Density-matrix bounds for SbF⁺ as its bond stretches, (7e, 6o)

The bond length is set to r = 1.6, 1.89, 2.3, 2.7, 3.2, 3.8 and 4.7 Å. At each point H is the Coulomb Hamiltonian of 7 electrons in the 6 natural orbitals of a ²B₁ CASSCF/def2-SVP (core potential on Sb) solution, with 12 inner orbitals (7 a₁, 1 a₂, 2 b₁, 2 b₂) kept full. This finite model is defined by its integrals in double precision, and its lower bounds say nothing about the continuum.

Orbitals at 1.89 Å (C2v labels; main atomic weights; outer means beyond the valence shells):
1 (b₁), 2 (b₂): F 2pπ
3 (a₁): σ; F 2p 79%, Sb 5p 17%
4 (b₁): Sb 5pπ
5 (a₁): σ*; Sb 5p 49%, F 2p 12%, non-valence 32%
6 (b₂): partly outer F pπ

E(r) is H's lowest doublet eigenvalue, in millihartree (mEh) from −338.302 hartree. The correlation energy will mean its depth below Φ, the high-spin determinant of these orbitals with most weight in that state. How do the lower bounds hold up along this path, and what do they prove about its shape?

Energy bounds are rounded outwards (lower ones down, upper ones up). The gaps and percentages that follow come from the printed numbers.

⟨H⟩ is linear in the one- and two-electron density matrices (the moments), so its minimum under conditions that every state obeys is a lower bound, here certified in interval arithmetic. The minimizing moments are called the optimum. With annihilators a, occupations n = a†a and their total N, ⟨B†B⟩ ≥ 0 for any linear combination B of monomials aa (D), a†a† (Q) or a†a (G). For aaa (T1) or a†aa (T2), the three-electron terms cancel in ⟨B†B + BB†⟩ ≥ 0. With S_z = S = 1/2, the sum rules are ⟨X(N↑ − 4)⟩ = ⟨X(N↓ − 3)⟩ = ⟨XS₊⟩ = 0 for X = 1 or a†a.

Full CI gives the trial state Ψ (²B₁), which is numerically exact, so the gaps below are the lower bounds' own slack.
r | natural occupations | weight of Φ | correlation energy | E ≤
1.6 Å | 2.00 1.98 1.98 1.00 0.02 0.02 | 0.98 | 58.4 | 10.305
1.89 Å | 2.00 1.98 1.97 1.00 0.03 0.02 | 0.97 | 68.2 | −68.092
2.3 Å | 1.99 1.97 1.93 1.01 0.08 0.03 | 0.95 | 82.9 | −15.892
2.7 Å | 1.99 1.99 1.67 1.01 0.34 0.01 | 0.81 | 120 | 36.771
3.2 Å | 2.00 1.99 1.28 1.00 0.72 0.01 | 0.55 | 191 | 54.926
3.8 Å | 2.00 1.99 1.10 1.00 0.90 0.01 | 0.43 | 245 | 57.853
4.7 Å | 2.00 1.99 1.02 1.00 0.98 0.01 | 0.39 | 283 | 58.069
At 3.2 Å, 3.8 Å and 4.7 Å, Φ is a poor reference. It may lie well above the Hartree–Fock determinant, which would make the relative gaps there look smaller.

Lower bounds, with each gap as a share of the correlation energy:
r | DQ | DQG | DQG+T1 | DQG+T1+T2
1.6 Å | −205 (369%) | 9.413 (1.5%) | 9.651 (1.1%) | 10.173 (0.23%)
1.89 Å | −338 (396%) | −69.378 (1.9%) | −69.140 (1.5%) | −68.308 (0.32%)
2.3 Å | −334 (384%) | −18.30 (2.9%) | −17.769 (2.3%) | −16.061 (0.20%)
2.7 Å | −305 (285%) | 34.27 (2.1%) | 35.272 (1.2%) | 36.681 (0.075%)
3.2 Å | −326 (199%) | 53.313 (0.84%) | 54.143 (0.41%) | 54.894 (0.017%)
3.8 Å | −353 (168%) | 56.753 (0.45%) | 57.427 (0.17%) | 57.845 (0.0033%)
4.7 Å | −384 (156%) | 57.302 (0.27%) | 57.810 (0.092%) | 58.065 (0.0014%)
mean seconds | 0.1 | 0.3 | 0.6 | 2.5

Next is the DQG optimum, uncertified. An eigenvalue is the least value of a condition's mean square over B with coefficients of norm 1 (– if above −10⁻⁵). At 3.8 Å another doublet is so close that the optimum may resemble a mixture of states.
r | DQG gap | largest difference from Ψ's occupations | T1 eigenvalue | T2 eigenvalue | gap closed by T1
1.6 Å | 0.892 | 0.0009 | −0.00036 | −0.00049 | 27%
1.89 Å | 1.286 | 0.0016 | −0.00037 | −0.00072 | 19%
2.3 Å | 2.408 | 0.0059 | −0.0012 | −0.0025 | 22%
2.7 Å | 2.501 | 0.0039 | −0.0020 | −0.0039 | 40%
3.2 Å | 1.613 | 0.012 | −0.0014 | −0.0025 | 51%
3.8 Å | 1.100 | 0.014 | −0.0014 | −0.0020 | 61%
4.7 Å | 0.767 | 0.015 | −0.0014 | −0.0020 | 66%

At 1.89 Å, Ψ has the leading weights |222100⟩ 0.971, |211111⟩ 0.011, |220120⟩ 0.0082 (digits are occupations of that point's natural orbitals, in order). The DQG optimum violates T2, for example on orbitals 2 [F 2pπ], 5 [σ*] and 6 [partly outer F pπ]. Take B₁ = a†₅↑a₆↓a₂↑ and B₂ = a†₅↓a₆↓a₂↓ (braces are anticommutators).
rounded mean of | Ψ | DQG
{B₁†, B₁} = n₂↑(1−n₅↑)n₆↓ + (1−n₂↑)n₅↑(1−n₆↓) = n₅↑ − n₂↑n₅↑ + n₂↑n₆↓ − n₅↑n₆↓ | 0.00495 | 0.00445
{B₂†, B₂} = n₂↓(1−n₅↓)n₆↓ + (1−n₂↓)n₅↓(1−n₆↓) | 0.00067 | 0.00034
{B₁†, B₂} = −[n₆↓ + (1−n₆↓)]a†₂↑a†₅↓a₅↑a₂↓ = −a†₂↑a†₅↓a₅↑a₂↓ | −0.00122 | −0.00159
In the last column the cross term's size exceeds the Cauchy–Schwarz limit √(0.00445×0.00034) = 0.00123. For B = B₁ + 3B₂, ⟨B†B + BB†⟩ = 0.00445 + 9×0.00034 − 6×0.00159 = −0.00203, against 0.00366 in Ψ. Alone, this 2×2 block gives E ≥ −69.374, closing 0.3% of the gap.

That optimum also violates T1, for example on orbitals 1 [F 2pπ], 3 [σ] and 5 [σ*]. Take B₁ = a₅↓a₁↓a₁↑ and B₂ = a₅↓a₃↓a₃↑.
rounded mean of | Ψ | DQG
{B₁†, B₁} = n₁↑n₁↓n₅↓ + (1−n₁↑)(1−n₁↓)(1−n₅↓) = 1 − n₁↑ − n₁↓ − n₅↓ + n₁↑n₁↓ + n₁↑n₅↓ + n₁↓n₅↓ | 0.01431 | 0.01483
{B₂†, B₂} = n₃↑n₃↓n₅↓ + (1−n₃↑)(1−n₃↓)(1−n₅↓) | 0.00039 | −0.00005
{B₁†, B₂} = [n₅↓ + (1−n₅↓)]a†₁↑a†₁↓a₃↓a₃↑ = a†₁↑a†₁↓a₃↓a₃↑ | 0.00114 | 0.00144
The last column's −0.00005 for B₂ is already impossible, and the cross term makes it worse. For B = B₁ − 6B₂, ⟨B†B + BB†⟩ = 0.01483 − 36×0.00005 − 12×0.00144 = −0.00425, against 0.01467 in Ψ. Alone, this 2×2 block gives E ≥ −69.376, closing 0.2% of the gap.

At 2.7 Å, where the DQG gap is largest in mEh, Ψ has the leading weights |222100⟩ 0.809, |220120⟩ 0.144, |221110⟩ 0.032. The DQG optimum violates T1, for example on orbitals 1, 2 [F 2pπ] and 6 [outer F pπ]. For B = a₆↑a₂↑a₁↓, {B†, B} = n₁↓n₂↑n₆↑ + (1−n₁↓)(1−n₂↑)(1−n₆↑) = 1 − n₁↓ − n₂↑ − n₆↑ + n₁↓n₂↑ + n₁↓n₆↑ + n₂↑n₆↑ has the mean 0.0001 in Ψ, but −0.0010 in that optimum. Alone, this inequality gives E ≥ 34.33, closing 2.4% of the gap.

That optimum also violates T2, for example on orbitals 2 [F 2pπ], 3 [σ], 5 [σ*] and 6 [outer F pπ]. Take B₁ = a†₆↑a₆↓a₃↑ and B₂ = a†₅↓a₆↓a₂↓.
rounded mean of | Ψ | DQG
{B₁†, B₁} = n₃↑(1−n₆↑)n₆↓ + (1−n₃↑)n₆↑(1−n₆↓) = n₆↑ − n₃↑n₆↑ + n₃↑n₆↓ − n₆↑n₆↓ | 0.0013 | 0.0008
{B₂†, B₂} = n₂↓(1−n₅↓)n₆↓ + (1−n₂↓)n₅↓(1−n₆↓) | 0.0004 | 0.0001
{B₁†, B₂} = −[n₆↓ + (1−n₆↓)]a†₃↑a†₅↓a₆↑a₂↓ = −a†₃↑a†₅↓a₆↑a₂↓ | −0.0004 | −0.0011
In the last column the cross term's size exceeds the Cauchy–Schwarz limit √(0.0008×0.0001) = 0.0003. For B = B₁ + B₂, ⟨B†B + BB†⟩ = 0.0008 + 0.0001 − 2×0.0011 = −0.0013, against 0.0009 in Ψ. Alone, this 2×2 block gives E ≥ 34.30, closing 1.2% of the gap.

At 4.7 Å, Ψ has the leading weights |222100⟩ 0.385, |220120⟩ 0.363, |221110⟩ 0.248. The DQG optimum violates T1, for example on orbitals 3 [σ], 5 [σ*] and 6 [outer F pπ]. Take B₁ = a₆↑a₅↓a₅↑, B₂ = a₆↑a₃↓a₃↑ and B₃ = a₆↑a₅↑a₃↓.
rounded mean of | Ψ | DQG
{B₁†, B₁} = n₅↑n₅↓n₆↑ + (1−n₅↑)(1−n₅↓)(1−n₆↑) = 1 − n₅↑ − n₅↓ − n₆↑ + n₅↑n₅↓ + n₅↑n₆↑ + n₅↓n₆↑ | 0.3864 | 0.3935
{B₂†, B₂} = n₃↑n₃↓n₆↑ + (1−n₃↑)(1−n₃↓)(1−n₆↑) | 0.3642 | 0.3564
{B₃†, B₃} = n₃↓n₅↑n₆↑ + (1−n₃↓)(1−n₅↑)(1−n₆↑) | 0.0416 | 0.0411
{B₁†, B₂} = [n₆↑ + (1−n₆↑)]a†₅↑a†₅↓a₃↓a₃↑ = a†₅↑a†₅↓a₃↓a₃↑ | −0.3752 | −0.3744
{B₁†, B₃} = −[n₅↑n₆↑ − (1−n₅↑)(1−n₆↑)]a†₅↓a₃↓ = (1 − n₅↑ − n₆↑)a†₅↓a₃↓ | −0.1259 | −0.1258
{B₂†, B₃} = −[n₃↓n₆↑ − (1−n₃↓)(1−n₆↑)]a†₃↑a₅↑ = (1 − n₃↓ − n₆↑)a†₃↑a₅↑ | 0.1222 | 0.1213
For B = 2B₁ + 3B₂ − 3B₃, the last column gives ⟨B†B + BB†⟩ = 4×0.3935 + 9×0.3564 + 9×0.0411 − 12×0.3744 + 12×0.1258 − 18×0.1213 = −0.0151, against 0.0066 in Ψ. Alone, this 3×3 block gives E ≥ 57.304, closing 0.3% of the gap.

One point's lower bound and another's upper bound enclose E(4.7 Å) − E(1.89 Å), which the trial energies put at 126.161.
conditions | at least | at most | width over that
DQG | 57.302 − (−68.092) = 125.394 | 58.069 − (−69.378) = 127.447 | 1.6%
DQG+T1 | 57.810 − (−68.092) = 125.902 | 58.069 − (−69.140) = 127.209 | 1.0%
DQG+T1+T2 | 58.065 − (−68.092) = 126.157 | 58.069 − (−68.308) = 126.377 | 0.17%
DQG proves that 1.89 Å is the lowest of these points in this orbital space, whereas DQ cannot rule out 1.6 Å, 2.3 Å, 2.7 Å, 3.2 Å, 3.8 Å or 4.7 Å.